Is there a complete gap above band 3 of a hexagonal lattice with plane group p6?

An atom in the infinite continuum has H = −∇² + V with

V = 1.5 [cos(2x − y) + cos(x − 2y) + cos(x + y)] − 1.5 [cos(3x − y) + cos(2x − 3y) + cos(x + 2y)].

The coordinates are the phases bᵢ·r of the cell's reciprocal basis, so ∇² = ∂x² + ∂x∂y + ∂y², with energies in units of ħ²b₁²/2m. Reciprocal vectors G = (h, j) have integer entries, and |G|² = h² + hj + j². Bound Δ = min E₄(k) − max E₃(k), over the whole Brillouin zone of the primitive cell.

Bounds are rounded outwards (lower ones down, upper ones up), and squared distances are rounded up. Percentages and bounds on Δ come from the printed numbers, unless marked “before rounding” or “by slope”.

Term by term V ≥ −(1.5×3 + 1.5×3) = −9, and subdividing the cell proves V ≥ v = −5.56. Treated as separate oscillators (uncertified), the wells give no gap above band 3, to the digits shown.

well at (in units of π) | per primitive cell | V | curvatures κ | quanta √(2κ) | lowest level
(0.24, 0.81) | 6 | −5.55 | 14.3, 19.4 | 5.35, 6.23 | 0.24
(0, 0) | 1 | 0 | 9.00, 9.00 | 4.24, 4.24 | 4.24

Symmetry and time reversal leave 1/6 of the zone, a triangle with corners Γ = (0, 0), K′ = (2/3, −1/3) and K = (1/3, 1/3), where |k|² ≤ 1/3. Plane waves up to a cutoff give upper bounds. On the rest H(k) ≥ d(G) = (|G| − |k|max)² − 5.56. If every d exceeds −0.4, subtracting Σ V|G⟩⟨G|V/(d + 0.4) over them (Schur) gives a lower matrix, whose levels below −0.4 are lower bounds at every k. Where a coarse search puts the edges, the two matrices give:

G² up to | waves | least d | E₃ at Γ | E₄ at Γ
3 | 13 | (√4 − 0.577)² − 5.56 ≈ −3.5 | ≤ 0.0001, no lower bound | ≤ 0.0961, no lower bound
4 | 19 | (√7 − 0.577)² − 5.56 ≈ −1.3 | ≤ −0.3632, no lower bound | ≤ −0.1812, no lower bound
13 | 55 | (√16 − 0.577)² − 5.56 ≈ 6.2 | [−0.8229, −0.7828] | [−0.7853, −0.7206]
27 | 97 | (√28 − 0.577)² − 5.56 ≈ 16.7 | [−0.8050, −0.7997] | [−0.7509, −0.7487]
49 | 187 | (√52 − 0.577)² − 5.56 ≈ 38.5 | [−0.8029618, −0.8029520] | [−0.750099, −0.750081]
81 | 301 | (√84 − 0.577)² − 5.56 ≈ 68.2 | [−0.8029594, −0.8029593] | [−0.7500941, −0.7500940]

With 301 waves, the symmetry points and corners show that Δ ≤ −0.75 + 0.803 = 0.053:

k | levels for V = 0 | lower bands, roughly | E₃ | E₄
Γ | 0, 1 (×6) | −1.263, −0.803 | [−0.8030, −0.8029] | [−0.7501, −0.7500]
M = (1/2, 0) | 1/4 (×2), 3/4 (×2) | −1.118, −1.099 | [−0.9370, −0.9369] | [−0.6325, −0.6324]
K′ | 1/3 (×3), 4/3 (×3) | −1.071, −1.071 | [−1.0511, −1.0510] | [−0.5216, −0.5215]

In between, use that H(k) − |k|² is affine in k. Cut the domain into six cells and freeze the three lowest states of each centre. Their top Ritz value is at least E₃ and convex in k, so the corners prove E₃ ≤ −0.7647:

corners | top Ritz value there
Γ, (1/6, −1/12), (1/6, 1/6) | −0.7647, −0.8243, −0.8949
(1/6, −1/12), (1/3, −1/6), (1/6, 1/6) | −0.8505, −0.8996, −0.8447
(1/6, 1/6), (1/3, −1/6), (1/3, 1/12) | −0.8978, −0.8472, −0.9292
(1/6, 1/6), (1/3, 1/12), K | −0.9288, −0.9210, −1.0312
(1/3, −1/6), (1/2, 0), K | −0.8108, −0.9266, −0.9366
(1/3, −1/6), K′, (1/2, 0) | −0.9184, −1.0259, −0.8818

For E₄, cut the domain afresh, and in each cell add to the lower matrix a large multiple of the projector on the centre's three lowest states. That has rank three, so the least eigenvalue μ is still at most E₄. For any point c, μ − |k − c|² is concave in k, so its least value at the corners bounds the whole cell. With rounded entries this gives E₄ ≥ −0.7620:

corners | μ there | c | squared distance to c | least difference
Γ, (1/12, −1/24), (1/12, 1/12) | −0.7620, −0.7384, −0.7054 | Γ | 0, 0.0053, 0.0209 | −0.7620
(1/12, −1/24), (1/6, −1/12), (1/12, 1/12) | −0.7326, −0.7030, −0.7152 | (1/12, −1/24) | 0, 0.0053, 0.0157 | −0.7326
(1/12, 1/12), (1/6, −1/12), (1/6, 1/6) | −0.6967, −0.7305, −0.6373 | (1/6, −1/12) | 0.0209, 0, 0.0625 | −0.7305
(1/6, −1/12), (1/3, −1/6), (1/6, 1/6) | −0.7022, −0.6499, −0.6858 | (0.17, 0.01) | 0.0091, 0.0291, 0.0241 | −0.7113
(1/6, 1/6), (1/3, −1/6), K | −0.6317, −0.7342, −0.5494 | (0.33, −0.1) | 0.0543, 0.0043, 0.1893 | −0.7387
(1/3, −1/6), K′, K | −0.6445, −0.5825, −0.6989 | (0.38, 0.12) | 0.0978, 0.1578, 0.0378 | −0.7423

Conversely, E₃ ≥ −0.80295940 at Γ and E₄ ≤ −0.75009404 there too, so Δ ≤ 0.05286536. The slack is the distance to that, as a share of its size. Now bisect the worst cell repeatedly, each half keeping its parent's bound if that is better. Here the corner values and distances aren't rounded. For comparison, the last column uses only that √(E + 5.56) has slope at most 1 in k, with at least as many cells.

cells | max E₃ ≤ | min E₄ ≥ | Δ ≥ | slack | time | Δ ≥, by slope
1 + 1 | −0.6659 | −0.8126 | −0.1467 | 377% | 62 ms | −2.6419
6 + 6 | −0.7647 | −0.7620 | 0.0027 | 95% | 0.4 s | −1.2832
24 + 24 | −0.80295888 | −0.75009418 | 0.05286470 | 0.0012% | 1.8 s | −0.6242

So 0.05286470 ≤ Δ ≤ 0.05286536, and the gap is complete. Before rounding, the cutoff's uncertainty in the two levels behind the upper bound makes up 5.5% of this interval. Discarding the cells whose bounds rule them out puts the maximum within 0.00057 of Γ and the minimum within 0.00029 of Γ, up to symmetry.

The same proof at other depths gives:

V scaled by | max E₃ | min E₄ | Δ
0.25 | [0.7382, 0.7383] | [0.7479, 0.7481] | [0.0096, 0.0099]
0.5 | [0.3365, 0.3366] | [0.3657, 0.3658] | [0.0291, 0.0293]
0.75 | [−0.1848, −0.1847] | [−0.1397, −0.1396] | [0.0450, 0.0452]
1 | [−0.80295940, −0.80295888] | [−0.75009418, −0.75009404] | [0.05286470, 0.05286536]